Weighted clusters for the spin-1/2 ring-exchange model on a modulated triangular lattice, J = (1, 0.4), K = 0.3

Spins 1/2 sit on an infinite triangular lattice with a periodic pattern of couplings. Its 2D cell has three sites (A1 to A3), and A2(1,0) is A2 shifted by (1,0) cells. Each cell's nine bonds form two symmetry classes:
class 1, J₁ = 1: A1–A2, A1–A3, A2–A3 (making triangles)
class 2, J₂ = 0.4: A1–A2(1,0), A1–A2(1,−1), A1–A3(0,−1), A1–A3(1,−1), A2–A3(−1,0), A2–A3(0,−1) (making a connected net)
H = Σ J Sᵢ·Sⱼ + K Σ R counts each bond once, with K = 0.3 and ħ = 1. Each cell has a term R on the rings A1–A2–A3–A2(1,0), A1–A2(1,−1)–A1(1,−1)–A3(1,−1) and A1–A3(0,−1)–A2–A3. It is the cyclic permutation of the four spins plus its inverse. Bound the ground-state energy per site, e.

Bounds are rounded outwards (lower ones down, upper ones up). Unless stated otherwise, gaps and percentages come from the printed numbers.

Let c₁, c₂ be the means of ⟨S·S⟩ over each class and r that of ⟨R⟩ over the rings. Then e = c₁ + 0.8 c₂ + 0.3 r. One bond has S·S = −3/4, 1/4 at total spin 0, 1, with levels −0.75, 0.25 in class 1; −0.3, 0.1 in class 2. R lies between −2 and 2. Term by term, e ≥ −0.75 − 2 × 0.3 − 0.6 = −1.9500.

Any state bounds e from above. These repeat a unit along the given cell vectors, perhaps with commuting or disjoint gates on top, so that interval arithmetic can evaluate them on the infinite lattice.
optimized unit | repeated by | e ≤
twelve unentangled spins | (2,0) (0,2) | −0.2204
one 12-site cluster | (2,0) (0,2) | −0.5115
one 15-site and one 9-site cluster joined by six 4-site gates | (2,0) (2,−4) | −0.5198

For Anderson's cluster bound, spread one cell's total couplings, 3 for c₁, 2.4 for c₂ and 0.9 for r, over the matching terms in a cluster, to make an operator W. Averaged over its symmetry copies, ⟨W⟩ = 3e in the ground state, so e ≥ λ/3 for its lowest eigenvalue λ. The weights can be tuned, and other terms added with weights that cancel over equivalent places, since neither changes that average. These are six of 46 clusters tried with tuned weights, each the best trade-off of bound and simplicity in its size range, except IV, picked as a weaker contrast:
I, A1 with four of its six neighbours and one further site: A1, A2(1,−1), A3(1,−1), A1(1,−1), A2(1,0), A3(0,−1)
II, A1 with its six neighbours and one further site: A1, A2(1,−1), A3(1,−1), A1(1,−1), A2(1,0), A3(0,−1), A2, A3
III, a class-2 bond with its eight neighbours and one further site: A1, A2(1,0), A3, A3(1,−1), A1(1,0), A1(0,1), A3(1,0), A2, A2(1,−1), A3(0,−1), A1(1,−1)
IV, a class-1 triangle with its nine neighbours: A1, A2, A3, A2(1,0), A3(0,−1), A1(−1,1), A1(−1,0), A1(0,1), A2(0,1), A3(−1,0), A2(1,−1), A3(1,−1)
V, a class-2 bond with its eight neighbours and three further sites: A1, A2(1,0), A3, A3(1,−1), A1(1,0), A1(0,1), A3(1,0), A2, A2(1,−1), A3(0,−1), A2(2,−1), A1(1,−1), A1(−1,1)
VI, a triangle with eight of its nine neighbours and three further sites: A1, A2, A3(0,−1), A1(0,−1), A2(0,−1), A3(0,−2), A1(−1,0), A2(1,−1), A3(−1,0), A3(1,−1), A2(1,0), A1(−1,1), A2(−1,0), A1(1,−1)

The table has certified lower bounds on e, with the number of free weights in brackets. The gap is from a row's best bound to the best trial state's energy, relative to 0.5948, that state's depth below the infinite-temperature energy 0.075.
cluster | sites | bonds by class | equal weights | tuned weights | added pair terms | added four-site terms | gap | seconds
I | 6 | 3+6 | −0.9548 | −0.8704 (3) | none free | none free | 59% | <0.1
II | 8 | 6+8 | −0.7780 | −0.6953 (7) | −0.6887 (10) | −0.6772 (25) | 26% | 0.2
III | 11 | 9+12 | −0.7289 | −0.6506 (23) | −0.6427 (49) | not run | 21% | 1
IV | 12 | 6+18 | −1.0990 | −0.8213 (3) | −0.8201 (5) | −0.8174 (14) | 50% | 0.7
V | 13 | 9+17 | −0.7167 | −0.6383 (30) | −0.6295 (72) | not run | 18% | 11
VI | 14 | 10+16 | −0.8194 | −0.6955 (14) | −0.6864 (36) | not run | 28% | 7
On V, tuned weights close 40% of the gap from −0.7167 and added pair terms 4.5%. The 11 sites of III beat the 12 of IV by 0.1747.

Number the sites of II from 1 to 8. Each row's terms share its weight evenly.
for | terms | equal weight | mean in a ground state of that W | tuned weight
c₁ | 1–7, 1–8 | 1 | −0.049 | 2.673
c₁ | 2–3 | 0.5 | −0.695 | 0.032
c₁ | 2–4, 3–4 | 1 | −0.014 | −0.4
c₁ | 7–8 | 0.5 | −0.350 | 0.695
c₂ | 1–2, 1–3 | 0.6 | 0.002 | 0.505
c₂ | 1–5, 1–6 | 0.6 | −0.145 | 1.343
c₂ | 2–6, 3–5 | 0.6 | −0.169 | 0.02
c₂ | 5–8, 6–7 | 0.6 | −0.169 | 0.532
r | 1–2–4–3 | 0.3 | −1.218 | 0.526
r | 1–6–7–8, 1–7–8–5 | 0.6 | −1.821 | 0.374
Equal weights let c₁ be −0.695 on 2–3 but −0.014 on the equivalent 2–4. Tuning gives these two terms the weights 0.032 and −0.20, and both means become −0.199 in a mixture of the tuned W's lowest states. For total Sᶻ = 0, 1, 2, 3, 4, W's lowest levels are −2.0860, −2.0859, −1.9618, −1.6503, 3.1500. With these rounded weights, interval Cholesky factorization proves W ≥ −2.0860, so e ≥ −0.6954. The table's −0.6953 comes from a separate certificate, with the weights tuned to seven decimals.

That optimum still tells apart operators that the lattice makes equivalent. Added terms equalize the sets (a), (b) and (c) in turn.
set | added terms | mean just before its turn | weight
(a) | S·S on 1–4 | −0.082 | 0.504
(a) | S·S on 5–7, 6–8 | −0.167 | −0.504
(b) | S·S on 2–5, 3–6 | 0.049 | 0.062
(b) | S·S on 2–7, 3–8 | −0.084 | −0.062
(c) | S·S on 2–8, 3–7 | −0.056 | −0.072
(c) | S·S on 4–5, 4–6 | −0.040 | 0.072
The ten earlier weights are now 2.427, 0.041, 0.214, 0.318, 1.421, 0.683, 0.063, 0.233, 0.422, 0.478. With this rounding, W ≥ −2.0663, so e ≥ −0.6888, a gain of 0.0066. With unrounded weights, the three steps bring 84%, 13% and 3% of the gain. The table's −0.6887 comes from a separate certificate, with the weights tuned to seven decimals.

The best lower bound is the table's entry for V with added pair terms, whose certificate isn't printed. So −0.6295 ≤ e ≤ −0.5198, which is 0.2994 to 0.4091 below the unentangled state's −0.2204. Diagonalizing 18 sites with periods (2,−2) (1,2) gives an uncertified −0.5909.
uncertified mean | optimum of cluster V | best trial state | difference × coefficient in e
c₁ | −0.1991 | −0.2398 | −0.0407
c₂ | −0.0580 | 0.0256 | 0.0669
r | −1.2798 | −1.0019 | 0.0834
The last column adds up to 0.1096, which differs from cluster V's gap of 0.1097 owing to rounding.

Retuning cluster V, without added terms, at other values of K gives these bounds, beside its uncertified means:
K | e ≥ | c₁ | c₂ | r
−0.3 | −0.5308 | −0.21 | −0.18 | 0.59
−0.1 | −0.4235 | −0.23 | −0.18 | 0.48
0.1 | −0.3905 | −0.20 | −0.11 | −1.06
0.5 | −0.9026 | −0.20 | −0.04 | −1.33
0.7 | −1.1701 | −0.21 | −0.03 | −1.34
1.1 | −1.7081 | −0.21 | −0.02 | −1.35
Used as a trial state at another K, the original ground state has energy e + (r)(K − 0.3), which can't be below that row's bound. Since e ≤ −0.5198, K = 1.1 gives r ≥ (−1.7081 + 0.5198)/0.8 ≥ −1.486 and K = 0.1 gives r ≤ (−0.3905 + 0.5198)/(−0.2) ≤ −0.646.